16 repelling beads joined by 15 springs into a star with arms of 5, 5 and 5 springs

Classical beads a to p move in three dimensions. Each of the springs ab, bc, cd, de, ef, fg, fl, gh, hi, ij, jk, lm, mn, no, op has the energy r²/2, and each of the 120 pairs of beads adds 1/r, r being their distance. Springs can cross. Enclose the lowest energy E₀.

Bounds are rounded outwards (lower ones down, upper ones up), the best c down, and energies in other dimensions up. Gaps come from the printed bounds.

For any w > 0, 1/r ≥ m(w) − wr²/2 with m = (3/2)w^(1/3), and equality at w = 1/r³. Giving each pair a weight w leaves Σ m(w) plus a quadratic form in the positions, with the matrix Ω = L − L(w), where L is the springs' graph Laplacian and L(w) that of the weights. So Ω ⪰ 0 proves E₀ ≥ Σ m(w).

Equal weights. The degrees are 1, 2, 2, 2, 2, 3, 2, 2, 2, 2, 1, 2, 2, 2, 2, 1, and det(λ − L) = λ(λ⁵ − 9λ⁴ + 28λ³ − 35λ² + 15λ − 1)²(λ⁵ − 12λ⁴ + 52λ³ − 98λ² + 75λ − 16). Its lowest nonzero root, 0.08101, must cover the eigenvalue 16w of L(w), so w = 0.005063 (rounded down) and E₀ ≥ 30.90.

Paths. There are 15, 15, 15, 15, 15, 15, 12, 9, 6, 3 pairs at graph distances D = 1, 2, 3, 4, 5, 6, 7, 8, 9, 10. Try w = c/D³. By Cauchy–Schwarz a pair's r² is at most D times the sum of r² along a shortest path, so it loads each spring there by c/D², shared equally among such paths. The loads, divided by c, are
ef fg fl: 1 + 3/4 + 5/9 + 7/16 + 9/25 + 10/36 + 8/49 + 6/64 + 4/81 + 2/100 = 3.7072
de gh lm: 1 + 2/4 + 4/9 + 6/16 + 7/25 + 8/36 + 8/49 + 6/64 + 4/81 + 2/100 = 3.1481
cd hi mn: 1 + 2/4 + 3/9 + 4/16 + 5/25 + 6/36 + 6/49 + 6/64 + 4/81 + 2/100 = 2.7356
bc ij no: 1 + 2/4 + 2/9 + 2/16 + 3/25 + 4/36 + 4/49 + 4/64 + 4/81 + 2/100 = 2.2918
ab jk op: 1 + 1/4 + 1/9 + 1/16 + 1/25 + 2/36 + 2/49 + 2/64 + 2/81 + 2/100 = 1.6359
Loads up to 1 keep Ω ⪰ 0, so c ≈ 0.2697. The unrounded c gives m ≈ 0.9692, 0.4846, 0.3231, 0.2423, 0.1938, 0.1615, 0.1385, 0.1211, 0.1077, 0.0969 and E₀ ≥ 39.30. Testing Ω directly allows c = 0.3585, for 43.21.

Free weights. E is convex in the Gram matrix of the beads, so its minimum in 15 dimensions is easy to find, and its unrounded distances give the best w, here rounded down.
pairs | D | r | w | m
ab jk op | 1 | 1.147 | 0.662 | 1.3073
bc ij no | 1 | 1.313 | 0.441 | 1.1417
cd hi mn | 1 | 1.408 | 0.358 | 1.0651
de gh lm | 1 | 1.497 | 0.297 | 1.0008
ef fg fl | 1 | 1.623 | 0.233 | 0.9230
ac ik np | 2 | 2.460 | 0.0671 | 0.6095
bd hj mo | 2 | 2.721 | 0.0496 | 0.5511
ce gi ln | 2 | 2.905 | 0.0407 | 0.5160
df fh fm | 2 | 3.121 | 0.0329 | 0.4806
eg el gl | 2 | 2.812 | 0.0449 | 0.5331
ad hk mp | 3 | 3.868 | 0.0172 | 0.3872
be gj lo | 3 | 4.218 | 0.0133 | 0.3554
cf fi fn | 3 | 4.529 | 0.0107 | 0.3305
dg dl eh em gm hl | 3 | 4.176 | 0.0137 | 0.3589
ae gk lp | 4 | 5.365 | 0.00647 | 0.2795
bf fj fo | 4 | 5.841 | 0.00501 | 0.2567
cg cl ei en gn il | 4 | 5.522 | 0.00593 | 0.2715
dh dm hm | 4 | 5.405 | 0.00633 | 0.2775
af fk fp | 5 | 6.988 | 0.00292 | 0.2144
bg bl ej eo go jl | 5 | 6.800 | 0.00318 | 0.2206
ch cm di dn hn im | 5 | 6.662 | 0.00338 | 0.2251
ag al ek ep gp kl | 6 | 7.926 | 0.002 | 0.1890
bh bm dj do ho jm | 6 | 7.880 | 0.00204 | 0.1902
ci cn in | 6 | 7.844 | 0.00207 | 0.1912
ah am dk dp hp km | 7 | 8.966 | 0.00138 | 0.1670
bi bn cj co io jn | 7 | 9.005 | 0.00136 | 0.1662
ai an ck cp ip kn | 8 | 10.050 | 0.000985 | 0.1492
bj bo jo | 8 | 10.118 | 0.000965 | 0.1482
aj ao bk bp jp ko | 9 | 11.126 | 0.000726 | 0.1348
ak ap kp | 10 | 12.104 | 0.000563 | 0.1239
Ω has the diagonal 0.233, 0.813, 1.055, 1.192, 1.27, 2.146, 1.27, 1.192, 1.055, 0.813, 0.233, 1.27, 1.192, 1.055, 0.813, 0.233, and exact elimination finds only the positive pivots 0.233, 0.322, 0.374, 0.394, 0.323, 0.727, 0.775, 0.662, 0.512, 0.307, 0.0008, 0.320, 0.258, 0.167, 0.02. So E₀ ≥ 44.513. Weights of 14 digits (0.04 s) give 44.543948, and with the best of 150 descents in 3D,
44.543948 ≤ E₀ ≤ 44.543949.

Relative to the upper bound, the gap is 31% with equal weights, 12% with paths, 3.0% with the best c and under 0.0001% with free weights. The relaxed optimum spans 2 dimensions (numerically), with Σx² = 174, 174 along its principal axes. In a ground state the form ½ Σ Ω_ij x_i·x_j of the 14-digit weights can't exceed their gap, 1×10⁻⁶. Past its lowest 3, the eigenvalues of that Ω exceed 0.057, so the squared distances from a plane sum to at most 4×10⁻⁵. In 1D the best found is 60.939.